Proving Temple's hypothesis for ¹A₁′, ³E₁′ and ¹E₁′ in H₇⁵⁺ (pentagonal bipyramid, R = 1.25 bohr)

Two electrons move in the continuum around fixed nuclei: H(1) and H(2) are the poles of a pentagonal bipyramid with every edge R, and H(3), H(4), H(5), H(6) and H(7) go round its equator, where R = 1.25. In atomic units Ĥ = h₁ + h₂ + 1/r₁₂, with h = −∇²/2 − 1/r_H(1) − 1/r_H(2) − 1/r_H(3) − 1/r_H(4) − 1/r_H(5) − 1/r_H(6) − 1/r_H(7). Energies omit the nuclear repulsion, 15·1/1.25 + 1/1.314 + 5·1/2.023 ≈ 15.233. The point group is D5h, with H(1) at (0, 0, 0.66) and H(3) at (1.06, 0, 0) and the others placed by symmetry. In each of the sectors ¹A₁′ (totally symmetric), ³E₁′ (transforming like x) and ¹E₁′, the levels are E₀ ≤ E₁ ≤ …, with each multiplet counted once. How much repulsion must a bound on E₁ keep for Temple's inequality to bound E₀?

Bounds are rounded outwards (lower ones and ρ down, upper ones up). Gaps and widths come from the printed numbers, and the gaps are rounded up.

For a normalized ψ of K symmetrized correlated Gaussians, λ = ⟨Ĥ⟩ is an upper bound and r = (Ĥ − λ)ψ is the residual. If λ < ρ ≤ E₁, then (Ĥ − E₀)(Ĥ − ρ) ≥ 0, which gives Temple's E₀ ≥ λ − ‖r‖²/(ρ − λ). Even with half its kinetic energy, h is certified to stay above −6.5. So with T the electrons' kinetic energy and any s > 0, Ĥ + c ≥ (T + s)/2 for c = 13 + s/2. Dividing the product by Ĥ + c discounts the residual's short wavelengths, and gives the weighted bound E₀ ≥ λ − μ(ρ + c)/(ρ − λ) for a certified μ ≥ 2⟨r|(T + s)⁻¹|r⟩. Both norms are rounded up far enough to cover the rounding of λ.

The states of h below −1.86 are counted by the eigenvalues above 1 of its Birman–Schwinger kernel. Expanding that in 980 Sturmians, with a bound on the rest, shows that eigenvalue number 14 is at most 0.941, so there are only 13: 3×a₁′ + 2×e₁′ + 2×a₂″ + e₂′ + e₁″. Gaussian orbitals |i⟩ approximate those, and 2×a₁′ + e₂′ + e₁″ more, marked °, allow for correlation. Bounds on their residuals prove h ≥ Σ eᵢ|i⟩⟨i| − 1.86(1 − P), where P projects on all 19. These are the main ones used below, with their radius about the centre of charge, their mean inverse distance from each kind of centre (which shows where they sit) and their e:

orbital | √⟨r²⟩ | ⟨1/r_H(1)⟩ | ⟨1/r_H(3)⟩ | e
1a₁′ | 0.957 | 1.18 | 0.91 | −5.612
1e₁′ | 1.31 | 0.81 | 0.88 | −4.077
2a₁′ | 1.81 | 0.77 | 0.66 | −2.865
3a₁′ | 1.9 | 0.70 | 0.57 | −2.454
2e₁′ | 2.6 | 0.47 | 0.48 | −2.025
4a₁′° | 2.0 | 0.83 | 0.68 | −1.470

Without repulsion a configuration has its bare energy, the sum of its e. A state with an electron outside P is only known to lie above −5.612 − 1.86 = −7.472, a ceiling on every bound from these orbitals. Bazley's projection restores part of the repulsion: by Cauchy–Schwarz, 1/r₁₂ is at least the operator that is (Q r₁₂ Q)⁻¹ on a set Q of configurations and 0 elsewhere, so that replacement lowers every level. A bound is set either by an eigenvalue of the matrix inside Q or by something left outside. Q starts from the lowest two configurations. Each later step adds the lowest one outside if that holds the bound down, and otherwise the one that gains most at that step. The first few give a certificate: with their bare energies D on a diagonal and a rounded matrix M ≥ Q r₁₂ Q, completing squares in D + M⁻¹ − x leaves as many negative ones as there are eigenvalues below x. That is done with the exact M⁻¹ and shown rounded, without terms under 0.0005, and rounding M and x can leave it a little below the table's row for the same configurations. The conclusions use each table's last row, and not these short certificates. Each table also shows how far below λ the two bounds on E₀ fall with that ρ, rounded up.

¹A₁′ has 5·6/2 (a₁′⊗a₁′) + 2·3/2 (e₁′⊗e₁′) + 2·3/2 (a₂″⊗a₂″) + 2·3/2 (e₂′⊗e₂′) + 2·3/2 (e₁″⊗e₁″) = 27 configurations. With K = 64 (94 s), λ = −10.2688228, ‖r‖² = 0.0582, s = 2, c = 14 and μ = 1.92×10⁻⁵.

added to Q | its bare energy | ρ set by | ρ | ρ − λ | Temple gap | weighted gap
nothing |  | 1a₁′ 2a₁′ | −8.477 | 1.7918228 | 0.0325 | 0.0000592
(1a₁′)² | −5.612 − 5.612 = −11.224 | 1a₁′ 2a₁′ | −8.477 | 1.7918228 | 0.0325 | 0.0000592
1a₁′ 2a₁′ | −5.612 − 2.865 = −8.477 | (1e₁′)² | −8.154 | 2.1148228 | 0.0276 | 0.0000531
(1e₁′)² | −4.077 − 4.077 = −8.154 | 1a₁′ 3a₁′ | −8.066 | 2.2028228 | 0.0265 | 0.0000518
1a₁′ 3a₁′ | −5.612 − 2.454 = −8.066 | Q's matrix | −7.913 | 2.3558228 | 0.0248 | 0.0000497
1a₁′ 4a₁′° | −5.612 − 1.470 = −7.082 | Q's matrix | −7.877 | 2.3918228 | 0.0244 | 0.0000492
1e₁′ 2e₁′ | −4.077 − 2.025 = −6.102 | Q's matrix | −7.869 | 2.3998228 | 0.0243 | 0.0000491
all 27 |  | Q's matrix | −7.847 | 2.4218228 | 0.0241 | 0.0000488

Dropping the repulsion already gives ρ > λ. For the first three, with x = −7.913:

rows of M | rows of M⁻¹, to four decimals | diagonal of D + M⁻¹ − x
1.245  −0.315  0.300 | 0.8656  0.1224  −0.1303 | −2.4454
−0.315  1.850  −0.354 | 0.1224  0.5809  0.1017 | 0.0169
0.300  −0.354  1.660 | −0.1303  0.1017  0.6477 | 0.4067

The quadratic form is about −2.445(v₁ − 0.050v₂ + 0.053v₃)² + 0.414(v₃ + 0.230v₂)² + 0.0011v₂². Outside Q nothing is below 1a₁′ 3a₁′ at −8.066, so E₁ ≥ −8.066.

³E₁′ has 5·2 (a₁′⊗e₁′) + 2·2 (e₁′⊗e₂′) + 2·2 (a₂″⊗e₁″) + 2·1/2 (e₂′⊗e₂′) = 19 configurations. With K = 64 (88 s), λ = −9.043627, ‖r‖² = 0.0760, s = 2, c = 14 and μ = 4.11×10⁻⁵.

added to Q | its bare energy | ρ set by | ρ | ρ − λ | Temple gap | weighted gap
nothing |  | 1a₁′ 2e₁′ | −7.637 | 1.406627 | 0.0541 | 0.000186
1a₁′ 1e₁′ | −5.612 − 4.077 = −9.689 | 1a₁′ 2e₁′ | −7.637 | 1.406627 | 0.0541 | 0.000186
1a₁′ 2e₁′ | −5.612 − 2.025 = −7.637 | ceiling | −7.472 | 1.571627 | 0.0484 | 0.000171

Dropping the repulsion already gives ρ > λ. For the first two, with x = −7.252:

rows of M | rows of M⁻¹, to four decimals | diagonal of D + M⁻¹ − x
1.717  −0.266 | 0.5916  0.0595 | −1.8454
−0.266  2.646 | 0.0595  0.3839 | −0.0011

The quadratic form is about −1.845(v₁ − 0.032v₂)² + 0.0008v₂². Outside Q nothing is below the ceiling at −7.472, so E₁ ≥ −7.472.

¹E₁′ has 5·2 (a₁′⊗e₁′) + 2·2 (e₁′⊗e₂′) + 2·2 (a₂″⊗e₁″) + 2·3/2 (e₂′⊗e₂′) = 21 configurations. With K = 64 (83 s), λ = −8.770600, ‖r‖² = 0.0957, s = 2, c = 14 and μ = 9.35×10⁻⁵.

added to Q | its bare energy | ρ set by | ρ | ρ − λ | Temple gap | weighted gap
nothing |  | 1a₁′ 2e₁′ | −7.637 | 1.133600 | 0.0845 | 0.000525
1a₁′ 1e₁′ | −5.612 − 4.077 = −9.689 | 1a₁′ 2e₁′ | −7.637 | 1.133600 | 0.0845 | 0.000525
1a₁′ 2e₁′ | −5.612 − 2.025 = −7.637 | ceiling | −7.472 | 1.298600 | 0.0737 | 0.000471

Dropping the repulsion already gives ρ > λ. For the first two, with x = −7.238:

rows of M | rows of M⁻¹, to four decimals | diagonal of D + M⁻¹ − x
1.292  −0.333 | 0.8001  0.1014 | −1.6509
−0.333  2.627 | 0.1014  0.3935 | −0.0055

The quadratic form is about −1.651(v₁ − 0.061v₂)² + 0.0008v₂². Outside Q nothing is below the ceiling at −7.472, so E₁ ≥ −7.472.

Below, E₀ is enclosed by λ and the smallest gap. Separate Ritz calculations bound E₁ from above. The width of E₀'s enclosure is given relative to the ionization energy (the ion's ground energy, from a separate trial function, less this level's upper bound: −5.611 + 10.268 = 4.657 for ¹A₁′, −5.611 + 9.043 = 3.432 for ³E₁′, −5.611 + 8.770 = 3.159 for ¹E₁′).

sector | leading configurations of E₀ → E₁ (uncertified) | E₀ | width | E₁ | E₁ − E₀
¹A₁′ | (1a₁′)² (98%) → 1a₁′ 2a₁′ (91%) | [−10.2688716, −10.2688228] | 0.0010% | [−7.847, −7.774] | [2.421, 2.495]
³E₁′ | 1a₁′ 1e₁′ (99%) → not identified | [−9.043798, −9.043627] | 0.0050% | [−7.472, −7.186] | [1.571, 1.858]
¹E₁′ | 1a₁′ 1e₁′ (97%) → not identified | [−8.771071, −8.770600] | 0.015% | [−7.472, −7.130] | [1.298, 1.642]

The second Ritz value of ψ's Gaussians, −7.738 in ¹A₁′, −7.172 in ³E₁′ and −7.120 in ¹E₁′, is above E₁ and would be a false ρ. The lowest triplet is ³E₁′, as the same methods give ³A₂″ ≥ −8.747, ³A₁′ ≥ −7.926, ³E₂′ ≥ −7.768 and at least −7.549 in every other sector.